14 spin-polarized fermions on Haldane's sphere at 2l = 26 with Gaussian repulsion

N = 14 spin-polarized fermions share the 27 orbitals of one Landau level on a sphere, a finite shell with l = 13. That is the value 2l = 2 N − 2 of the composite-fermion liquid ν = 1/2 state. With n_m the number of pairs of angular momentum 2l − m (m odd), and Haldane's pseudopotentials V_m as coefficients,
H = 0.475 n₁ + 0.233 n₃ + 0.117 n₅ + 0.061 n₇ + 0.033 n₉ + 0.019 n₁₁ + 0.011 n₁₃ + 0.007 n₁₅ + 0.005 n₁₇ + 0.003 n₁₉ + 0.003 n₂₁ + 0.002 n₂₃ + 0.002 n₂₅.
These are the rounded values for exp(−r²/8) in the n = 0 Landau level, with r the chord in magnetic lengths ℓ and radius √13. There is no neutralizing background. Bound the ground-state energy E.

Bounds are rounded outwards (lower ones down, upper ones up), and the certificate's constant down. Gaps come from the printed numbers.

The 13 numbers n_m ≥ 0 sum to 91. Spread evenly over the pair states they give 11.662, the mean energy of all 2.0×10⁷ states. The occupations 100001111111000000011111100 of the L_z orbitals give E ≤ 10.263. An unrestricted determinant (0.5 s) gives E ≤ 10.151. The best vector in 381,676 occupation states (90 s) gives E ≤ 9.744. Gaps to the best upper bound are given as shares of the 1.918 gained below that mean.

Minimizing ⟨H⟩ over mean n_m, under conditions that every state obeys, bounds E from below. The rank-k density multipole has the square G_k = 14 + 2 Σ R_k(m) n_m ≥ 0, where the 6j symbol in R_k(m) = 27(−1)^m{13 13 26−m; 13 13 k} makes it a polynomial in x = (26 − m)(27 − m)/364 − 1: R₁ = x, R₂ = (1092 x² + 3 x − 364)/725. The 13 holes form h_m = n_m − (1/27) w_m ≥ 0 pairs in a channel of w_m states, so n₁ ≥ 17/9, n₃ ≥ 47/27, n₅ ≥ 43/27 and so on.
With G₁ alone, the minimum 4.035 has n₇ ≈ 36.89 and n₉ ≈ 54.11, where R₁ ≈ 0.044, −0.159 and G₁ = 0. Dually, with rounded multipliers, every V_m ≥ 0.0549 + 0.1377 R₁, and Σ R_k n_m ≥ −7, so E ≥ 91·0.0549 − 7·0.1377 ≥ 4.032.
With G₁ and G₂ alone, the minimum 7.213 has n₅ ≈ 52.95, n₇ ≈ 15.98 and n₂₅ ≈ 22.08, where R₂ ≈ −0.392, −0.499, 0.984 and G₁ = G₂ = 0. Dually, again with rounded multipliers, every V_m ≥ 0.1024 + 0.2006 R₁ + 0.1007 R₂, so E ≥ 91·0.1024 − 7·0.3013 ≥ 7.209.
With G₁, …, G₃ alone, the minimum 9.059 has n₃ ≈ 25.81, n₅ ≈ 23.57, n₁₅ ≈ 40.35 and n₁₇ ≈ 1.28, where R₃ ≈ −0.433, −0.364, 0.314, 0.068 and G₁ = G₂ = G₃ = 0.
With G₁, …, G₄ alone, the minimum 9.356 has n₃ ≈ 35.53, n₅ ≈ 3.04, n₁₁ ≈ 28.59, n₁₃ ≈ 14.74 and n₂₅ ≈ 9.10, where R₄ ≈ −0.338, 0.111, 0.010, −0.285, 0.945 and G₁ = G₂ = G₃ = G₄ = 0.
Each row gives the bound, and the multipole that its minimum violates most, both from unrounded n_m.
conditions | E ≥ | gap | worst multipole | time
G_k, k ≤ 1 | 4.035 | 298% | G₂ = −73 | <1 ms
G_k, k ≤ 2 | 7.213 | 132% | G₃ = −70 | <1 ms
G_k, k ≤ 3 | 9.059 | 36% | G₄ = −34 | <1 ms
G_k, k ≤ 4 | 9.356 | 20% | G₁₁ = −30 | 1 ms
G_k, k ≤ 5 | 9.393 | 18% | G₁₀ = −12 | 1 ms
G_k, k ≤ 6 | 9.393 | 18% | G₁₀ = −12 | 2 ms
G_k, k ≤ 8 | 9.393 | 18% | G₁₀ = −12 | 2 ms
G_k, k ≤ 10 | 9.396 | 18% | G₁₃ = −15 | 3 ms
G_k, k ≤ 12 | 9.402 | 18% | G₁₄ = −6.1 | 5 ms
G_k, k ≤ 16 | 9.405 | 18% | all ≥ 0 | 8 ms
all G_k, holes | 9.406 | 18% | all ≥ 0 | 20 ms
Onsager's choice, subtracting the potential's own multipole expansion, gives 9.335 (gap 21%).

A rounded certificate for the full linear program subtracts
0.1479 G₁ + 0.1085 G₂ + 0.0474 G₃ + 0.0132 G₄ + 0.0019 G₅ + 0.0002 G₁₀ + 0.0006 G₁₁ + 0.0007 G₁₂ + 0.0008 G₁₃ + 0.0006 G₁₄ + 0.0005 h₁₇ + 0.0004 h₂₁
from H, leaving the constant −4.50469 and pair energies ≥ 0.15279. So E ≥ 91·0.15279 − 4.50469 ≥ 9.399. The best trial state's excess of 0.345 over that sits, by unrounded values, in G₃ (32%), G₄ (26%), G₂ (21%), G₁ (7%) and G₅ (7%), with the other 7% in smaller terms. The unrounded certificate, which isn't printed, proves the stronger 9.406.

For cubic O, O†O + OO† has no three-body part, so it constrains the n_m too. Its positivity for O = a†a†a† (T1: 35 blocks up to 5×5, 50 ms) gives 9.568 (gap 9.2%). Adding O = a†a†a (T2: 39 blocks up to 13×13, 0.2 s) gives 9.655 (gap 4.6%). In all, 9.655 ≤ E ≤ 9.744, with the lower bound from the run with T2, whose own certificate isn't printed.

The mean n_m for m ≤ 19 at each optimum, and the structure factor from all the unrounded n_m (uncertified):
m | x | spread evenly | linear program | + T1, T2 | best trial
1 | 0.79 | 13.22 | 2.47 | 5.91 | 6.69
3 | 0.52 | 12.19 | 27.03 | 18.74 | 17.06
5 | 0.27 | 11.15 | 9.12 | 11.10 | 11.65
7 | 0.04 | 10.11 | 2.66 | 8.58 | 9.47
9 | −0.16 | 9.07 | 8.36 | 9.37 | 9.32
11 | −0.34 | 8.04 | 10.80 | 9.06 | 8.66
13 | −0.50 | 7.00 | 13.54 | 7.77 | 7.37
15 | −0.64 | 5.96 | 7.70 | 6.05 | 6.04
17 | −0.75 | 4.93 | 0.70 | 4.69 | 4.95
19 | −0.85 | 3.89 | 0.94 | 3.79 | 3.99
G_k/14 for k = 1, …, 12, linear program: 0, 0, 0, 0, 0, 3.31, 1.27, 1.23, 0.52, 0, 0, 0.
+ T1, T2: 0.00, 0.04, 0.13, 0.41, 0.80, 1.43, 1.25, 0.86, 0.56, 0.38, 0.28, 0.26.
Best trial: 0.01, 0.05, 0.17, 0.49, 0.86, 1.21, 1.12, 0.81, 0.59, 0.44, 0.35, 0.33.

Adding ⟨H⟩ ≤ 9.744 and extremizing each quantity proves that every ground state has 5.54 ≤ ⟨n₁⟩ ≤ 8.22, 12.19 ≤ ⟨n₃⟩ ≤ 20.45, 6.87 ≤ ⟨G₆⟩ ≤ 30.23 and G₁ ≤ 0.772. As L(L + 1) = 182 G₁, its angular momentum is L ≤ 11, out of a possible 91.